Density-matrix bounds for CBi as its bond stretches, (7e, 7o)

The bond length is set to r = 1.8, 2.07, 2.5, 3, 3.5, 4.1 and 5.2 Å. At each point H is the Coulomb Hamiltonian of 7 electrons in the 7 natural orbitals of a ²A₁ CASSCF/def2-SVP (core potential on Bi) solution, with 11 inner orbitals (6 a₁, 1 a₂, 2 b₁, 2 b₂) kept full. The orbitals are instead those of ²B₁ at 3, 3.5, 4.1 and 5.2 Å. This finite model is defined by its integrals in double precision, and its lower bounds say nothing about the continuum.

Orbitals at 2.07 Å (C2v labels; main atomic weights):
1 (a₁): σ; C 2s 61%, Bi 6p 32%
2 (b₁), 3 (b₂): π; Bi 6p 54%, C 2p 45%
4 (a₁): σ; C 2p 66%, C 2s 20%
5 (b₁), 6 (b₂): π*; C 2p 55%, Bi 6p 45%
7 (a₁): σ*; Bi 6p 52%, C 2p 26%

E(r) is H's lowest doublet eigenvalue, in millihartree (mEh) from −251.174 hartree. The correlation energy will mean its depth below Φ, the high-spin determinant of these orbitals with most weight in that state. How do the lower bounds hold up along this path, and what do they prove about its shape?

Energy bounds are rounded outwards (lower ones down, upper ones up). The gaps and percentages that follow come from the printed numbers.

⟨H⟩ is linear in the one- and two-electron density matrices (the moments), so its minimum under conditions that every state obeys is a lower bound, here certified in interval arithmetic. The minimizing moments are called the optimum. With annihilators a, occupations n = a†a and their total N, ⟨B†B⟩ ≥ 0 for any linear combination B of monomials aa (D), a†a† (Q) or a†a (G). For aaa (T1) or a†aa (T2), the three-electron terms cancel in ⟨B†B + BB†⟩ ≥ 0. With S_z = S = 1/2, the sum rules are ⟨X(N↑ − 4)⟩ = ⟨X(N↓ − 3)⟩ = ⟨XS₊⟩ = 0 for X = 1 or a†a.

Full CI gives the trial state Ψ, which is numerically exact, so the gaps below are the lower bounds' own slack.
r | state | natural occupations | weight of Φ | correlation energy | E ≤
1.8 Å | ²A₁ | 1.96 1.87 1.87 1.00 0.13 0.13 0.03 | 0.84 | 127 | −128.532
2.07 Å | ²A₁ | 1.95 1.79 1.79 1.00 0.22 0.22 0.04 | 0.75 | 156 | −156.17
2.5 Å | ²A₁ | 1.93 1.61 1.61 0.99 0.40 0.40 0.07 | 0.58 | 207 | −114.11
3 Å | ²B₁ | 1.95 1.63 1.27 1.00 0.73 0.36 0.06 | 0.41 | 210 | −85.603
3.5 Å | ²B₁ | 1.95 1.36 1.10 1.00 0.90 0.64 0.05 | 0.24 | 277 | −77.153
4.1 Å | ²B₁ | 1.95 1.17 1.03 1.00 0.97 0.83 0.05 | 0.17 | 337 | −74.669
5.2 Å | ²B₁ | 1.95 1.04 1.01 1.00 0.99 0.96 0.05 | 0.13 | 400 | −73.910
At 2.5 Å, 3 Å, 3.5 Å, 4.1 Å and 5.2 Å, Φ is a poor reference. It may lie well above the Hartree–Fock determinant, which would make the relative gaps there look smaller.

Lower bounds, with each gap as a share of the correlation energy:
r | DQ | DQG | DQG+T1 | DQG+T1+T2
1.8 Å | −728 (472%) | −144.86 (13%) | −136.22 (6.1%) | −129.953 (1.1%)
2.07 Å | −920 (490%) | −179.1 (15%) | −168.00 (7.6%) | −158.70 (1.6%)
2.5 Å | −1112 (482%) | −149.3 (17%) | −134.9 (10%) | −119.75 (2.7%)
3 Å | −1332 (594%) | −107.9 (11%) | −97.23 (5.5%) | −87.307 (0.81%)
3.5 Å | −1460 (499%) | −92.88 (5.7%) | −84.64 (2.7%) | −77.644 (0.18%)
4.1 Å | −1569 (443%) | −86.95 (3.6%) | −80.73 (1.8%) | −74.767 (0.029%)
5.2 Å | −1714 (410%) | −84.90 (2.7%) | −79.48 (1.4%) | −73.915 (0.0013%)
mean seconds | 0.09 | 0.2 | 0.4 | 2.4

Next is the DQG optimum, uncertified. An eigenvalue is the least value of a condition's mean square over B with coefficients of norm 1 (– if above −10⁻⁵). At 2.07 Å, 2.5 Å, 3 Å, 3.5 Å, 4.1 Å and 5.2 Å another doublet is so close that the optimum may resemble a mixture of states.
r | DQG gap | largest difference from Ψ's occupations | T1 eigenvalue | T2 eigenvalue | gap closed by T1
1.8 Å | 16.328 | 0.029 | −0.020 | −0.023 | 53%
2.07 Å | 22.93 | 0.10 | −0.031 | −0.036 | 48%
2.5 Å | 35.19 | 0.35 | −0.044 | −0.052 | 41%
3 Å | 22.297 | 0.28 | −0.045 | −0.072 | 48%
3.5 Å | 15.727 | 0.24 | −0.061 | −0.099 | 52%
4.1 Å | 12.281 | 0.19 | −0.057 | −0.10 | 51%
5.2 Å | 10.99 | 0.15 | −0.052 | −0.078 | 49%

At 2.07 Å, Ψ has the leading weights |2221000⟩ 0.749, |2021200⟩ 0.045, |2201020⟩ 0.045 (digits are occupations of that point's natural orbitals, in order). The DQG optimum violates T1, for example on orbitals 1, 4 [σ] and 5 [π*]. Take B₁ = a₅↓a₄↓a₁↑ and B₂ = a₅↓a₄↓a₄↑ (braces are anticommutators).
rounded mean of | Ψ | DQG
{B₁†, B₁} = n₁↑n₄↓n₅↓ + (1−n₁↑)(1−n₄↓)(1−n₅↓) = 1 − n₁↑ − n₄↓ − n₅↓ + n₁↑n₄↓ + n₁↑n₅↓ + n₄↓n₅↓ | 0.013 | 0.008
{B₂†, B₂} = n₄↑n₄↓n₅↓ + (1−n₄↑)(1−n₄↓)(1−n₅↓) | 0.009 | 0.002
{B₁†, B₂} = [n₄↓n₅↓ − (1−n₄↓)(1−n₅↓)]a†₁↑a₄↑ = −(1 − n₄↓ − n₅↓)a†₁↑a₄↑ | 0.005 | 0.015
In the last column the cross term's size exceeds the Cauchy–Schwarz limit √(0.008×0.002) = 0.004. For B = B₁ − B₂, ⟨B†B + BB†⟩ = 0.008 + 0.002 − 2×0.015 = −0.020, against 0.012 in Ψ. Alone, this 2×2 block gains next to nothing.

That optimum also violates T2, for example on orbitals 1 [σ], 2, 3 [π] and 4 [σ]. Take B₁ = a†₁↑a₃↓a₂↓ and B₂ = a†₄↑a₃↓a₂↓.
rounded mean of | Ψ | DQG
{B₁†, B₁} = (1−n₁↑)n₂↓n₃↓ + n₁↑(1−n₂↓)(1−n₃↓) = n₁↑ − n₁↑n₂↓ − n₁↑n₃↓ + n₂↓n₃↓ | 0.021 | 0.005
{B₂†, B₂} = n₂↓n₃↓(1−n₄↑) + (1−n₂↓)(1−n₃↓)n₄↑ | 0.016 | −0.003
{B₁†, B₂} = −[n₂↓n₃↓ − (1−n₂↓)(1−n₃↓)]a†₄↑a₁↑ = (1 − n₂↓ − n₃↓)a†₄↑a₁↑ | 0.001 | 0.012
The last column's −0.003 for B₂ is already impossible, and the cross term makes it worse. For B = B₁ − B₂, ⟨B†B + BB†⟩ = 0.005 − 0.003 − 2×0.012 = −0.022, against 0.035 in Ψ. Alone, this 2×2 block gains next to nothing.

At 2.5 Å, where the DQG gap is largest in mEh, Ψ has the leading weights |2221000⟩ 0.578, |2021200⟩ 0.082, |2201020⟩ 0.082. The DQG optimum violates T1, for example on orbitals 2 [π] and 5 [π*]. For B = a₅↑a₂↓a₂↑, {B†, B} = n₂↑n₂↓n₅↑ + (1−n₂↑)(1−n₂↓)(1−n₅↑) = 1 − n₂↑ − n₂↓ − n₅↑ + n₂↑n₂↓ + n₂↑n₅↑ + n₂↓n₅↑ has the mean 0.004 in Ψ, but −0.015 in that optimum. Alone, this inequality gains next to nothing.

That optimum also violates T2, for example on orbitals 3 [π] and 5, 6 [π*]. For B = a†₅↑a₆↓a₃↓, {B†, B} = n₃↓(1−n₅↑)n₆↓ + (1−n₃↓)n₅↑(1−n₆↓) = n₅↑ − n₃↓n₅↑ + n₃↓n₆↓ − n₅↑n₆↓ has the mean 0.010 in Ψ, but −0.020 in that optimum. Alone, this inequality gains next to nothing.

At 5.2 Å, Ψ has the leading weights |2111110⟩ 0.162, |2221000⟩ 0.131, |2201200⟩ 0.129. The DQG optimum violates T1, for example on orbitals 1 [C 2sσ], 6 [σ*] and 7 [C 2pπ]. For B = a₇↓a₆↓a₁↑, {B†, B} = n₁↑n₆↓n₇↓ + (1−n₁↑)(1−n₆↓)(1−n₇↓) = 1 − n₁↑ − n₆↓ − n₇↓ + n₁↑n₆↓ + n₁↑n₇↓ + n₆↓n₇↓ has the rounded mean 0.000 in Ψ, but −0.028 in that optimum. Alone, this inequality gains next to nothing.

One point's lower bound and another's upper bound enclose E(5.2 Å) − E(2.07 Å), which the trial energies put at 82.26.
conditions | at least | at most | width over that
DQG | −84.90 − (−156.17) = 71.27 | −73.910 − (−179.1) = 105.19 | 41%
DQG+T1 | −79.48 − (−156.17) = 76.69 | −73.910 − (−168.00) = 94.09 | 21%
DQG+T1+T2 | −73.915 − (−156.17) = 82.255 | −73.910 − (−158.70) = 84.79 | 3.1%
DQG proves that 2.07 Å is the lowest of these points in this orbital space, whereas DQ cannot rule out 1.8 Å, 2.5 Å, 3 Å, 3.5 Å, 4.1 Å or 5.2 Å.